Ground-space overlaps and the gap of a 5-state chain with a matrix-product ground state

On an infinite chain with the states |0⟩, |1⟩, |2⟩, |3⟩, |4⟩, Ω has amplitudes ⋯A(s₁)A(s₂)⋯, where
A(0) = [[1,0,0], [0,−2,0], [0,0,1]]
A(1) = [[0,0,1], [1,0,0], [0,−1,0]]
A(2) = [[1,0,0], [0,1,0], [0,0,−1]]
A(3) = [[0,1,0], [0,0,−1], [−2,0,0]]
A(4) = [[2,0,0], [0,1,0], [0,0,1]]
In H = Σhᵢ, each h projects 2 adjacent sites on the kernel of their density matrix in Ω. Bound the bulk gap Δ.

All bounds are rounded outwards (lower ones down, upper ones up). Percentages come from the printed bounds.

The entries of A(s₁)A(s₂) give the 2-site states that occur in Ω:
(1,1): |00⟩ + |02⟩ + 2|04⟩ − 2|13⟩ + |20⟩ + |22⟩ + 2|24⟩ + |31⟩ + 2|40⟩ + 2|42⟩ + 4|44⟩
(1,2): |03⟩ − |11⟩ + |23⟩ − 2|30⟩ + |32⟩ + |34⟩ + 2|43⟩
(1,3): |01⟩ + |10⟩ − |12⟩ + |14⟩ + |21⟩ − |33⟩ + 2|41⟩
(2,1): −2|01⟩ + |10⟩ + |12⟩ + 2|14⟩ + |21⟩ + 2|33⟩ + |41⟩
(2,2): 4|00⟩ − 2|02⟩ − 2|04⟩ + |13⟩ − 2|20⟩ + |22⟩ + |24⟩ + |31⟩ − 2|40⟩ + |42⟩ + |44⟩
(2,3): 2|03⟩ + |11⟩ − |23⟩ − |30⟩ + |32⟩ − |34⟩ − |43⟩
(3,1): −2|03⟩ − |11⟩ + 2|23⟩ − 2|30⟩ − 2|32⟩ − 4|34⟩ − 2|43⟩
(3,2): −|01⟩ + 2|10⟩ − |12⟩ − |14⟩ + |21⟩ − 2|33⟩ − |41⟩
(3,3): |00⟩ − |02⟩ + |04⟩ + |13⟩ − |20⟩ + |22⟩ − |24⟩ − 2|31⟩ + |40⟩ − |42⟩ + |44⟩
They span 9 of 25 dimensions. Products of length 2 span all 3×3 matrices and 3 sites have exactly 9 zero-energy states. So on any longer stretch those differ only by their end indices, and Ω is the infinite chain's only one.

Lower bounds. Let εₘ be the least nonzero level of m consecutive terms with open ends. Terms more than 1 apart commute, so their products are ≥ 0, and ‖h‖ ≤ 1. Squaring the block and adding its translates, as Knabe did, then gives Δ ≥ (mεₘ − 1)/(m − 1), which no length below makes positive. A semidefinite program also finds a γ for which H² − γH splits into positive m-term pieces and positive distant products, so Δ ≥ γ.
m | largest matrix | εₘ ≥ | unknowns in the program | γ | seconds
2 | 47 | 0.0437 | 56 | fails (≈ −0.72) | 0.07
3 | 219 | 0.0629 | 2322 | 0.0165 | 6

The transfer map E(X) = ΣA(s)XA(s)ᵀ is [[6,1,1], [1,6,1], [4,1,3]] on X₁₁,X₂₂,X₃₃ and [[1,−1,1], [−1,−2,2], [−2,−1,2]] on X₁₂,X₂₃,X₃₁ (likewise transposed). From (x − 2)(x − 5)(x − 8)(x³ − x² − x + 3)² = 0 its top eigenvalue is λ = 8, with left eigenvector L = diag(3, 2, 1) and right R = diag(1, 1, 1). The next in modulus is 5, so the correlation length is 2.13.

Inner products of n-site ground states are entries of Eⁿ, here block by block:
E²: [[41,13,10], [16,38,10], [37,13,14]]; [[0,0,1], [−3,3,−1], [−5,2,0]]
E³: [[299,129,84], [174,254,84], [291,129,92]]; [[−2,−1,2], [−4,−2,1], [−7,1,−1]]
They fix δ = ‖G_XY G_YZ − G_XYZ‖, where G projects on the zero-energy states of adjacent stretches X, Y, Z. Following Fannes, Nachtergaele and Werner, cover the chain by blocks XY of m terms, s = |X| = |Z| sites apart. Each is at least εₘ(1 − G), and those projectors add up to an operator with gap at least 1 − 2δ. Averaging over the s placements gives Δ ≥ (s/m)εₘ(1 − 2δ):
2+1+2 sites: δ ≤ 0.69, no bound
2+2+2 sites: δ ≤ 0.398, Δ ≥ (2/3)·0.0629·0.204 ≥ 0.00855
Nachtergaele's martingale method instead sorts an excitation by the leftmost site Z at which it leaves the ground space. If YZ has n sites and m terms, X is infinite and δ√n < 1, then Δ ≥ εₘ(1 − δ√n)²/m:
∞+2+1 sites: δ ≤ 0.364, δ√3 ≤ 0.631, Δ ≥ 0.0437·0.369²/2 ≥ 0.00297
∞+3+1 sites: δ ≤ 0.223, δ√4 ≤ 0.446, Δ ≥ 0.0629·0.554²/3 ≥ 0.00643

One site has density matrix [[12,0,−2,0,3], [0,6,0,0,0], [−2,0,6,0,7], [0,0,0,9,0], [3,0,7,0,15]]/48. A single mode Σₓe^(ikx)(Oₓ − ⟨O⟩)Ω is orthogonal to Ω, so Δ is at most its energy f/S, where f and S are the Fourier sums over all x of ⟨O₀†HOₓ⟩ and of the connected Cₓ = ⟨O₀†Oₓ⟩. The 9 best distinct bounds from the |s⟩⟨t|, with k the best multiple of π/2 or π/3 for each O:
O | ⟨O⟩ | C₀, C₁, C₂ | f | k | S | Δ ≤
|0⟩⟨0| | 1/4 | 3/16, 1/32, 5/256 | 0.2307 − 0.01277 cos k | 0 | 17/48 | 0.616
|0⟩⟨2| | −1/24 | 71/576, 17/576, 79/4608 | 0.139 − 0.0109 cos k | 0 | 469/1728 | 0.472
|0⟩⟨4| | 1/16 | 79/256, 13/256, 33/1024 | 0.3979 + 0.01708 cos k | 0 | 0.5829 | 0.712
|3⟩⟨1| | 0 | 1/8, −1/64, 5/3072 | 0.113 − 0.0103 cos k | π | 272/1695 | 0.769
|3⟩⟨3| | 3/16 | 39/256, 1/256, 1/1024 | 0.1765 − 0.05025 cos k | 0 | 125/768 | 0.776
|3⟩⟨4| | 0 | 5/16, 1/24, 5/768 | 0.272 − 0.0232 cos k | 0 | 0.408 | 0.610
|4⟩⟨0| | 1/16 | 63/256, 13/256, 33/1024 | 0.3007 − 0.0002294 cos k | 0 | 0.5204 | 0.578
|4⟩⟨3| | 0 | 3/16, 1/24, 5/768 | 0.1986 + 0.03282 cos k | 0 | 0.2829 | 0.819
|4⟩⟨4| | 5/16 | 55/256, 9/256, 9/512 | 0.2783 − 0.04888 cos k | 0 | 95/256 | 0.619
Optimizing a plane wave of one tensor that replaces the A's on 1, 2, 3 sites (36, 180, 900 parameters, 6 s) gives Δ ≤ 0.0680, 0.0569, 0.0553 at k = 0.

So 0.0165 ≤ Δ ≤ 0.0553, a width of 70% of the upper bound. Overlapping blocks reach 15% of the upper bound, and the martingale method 12%.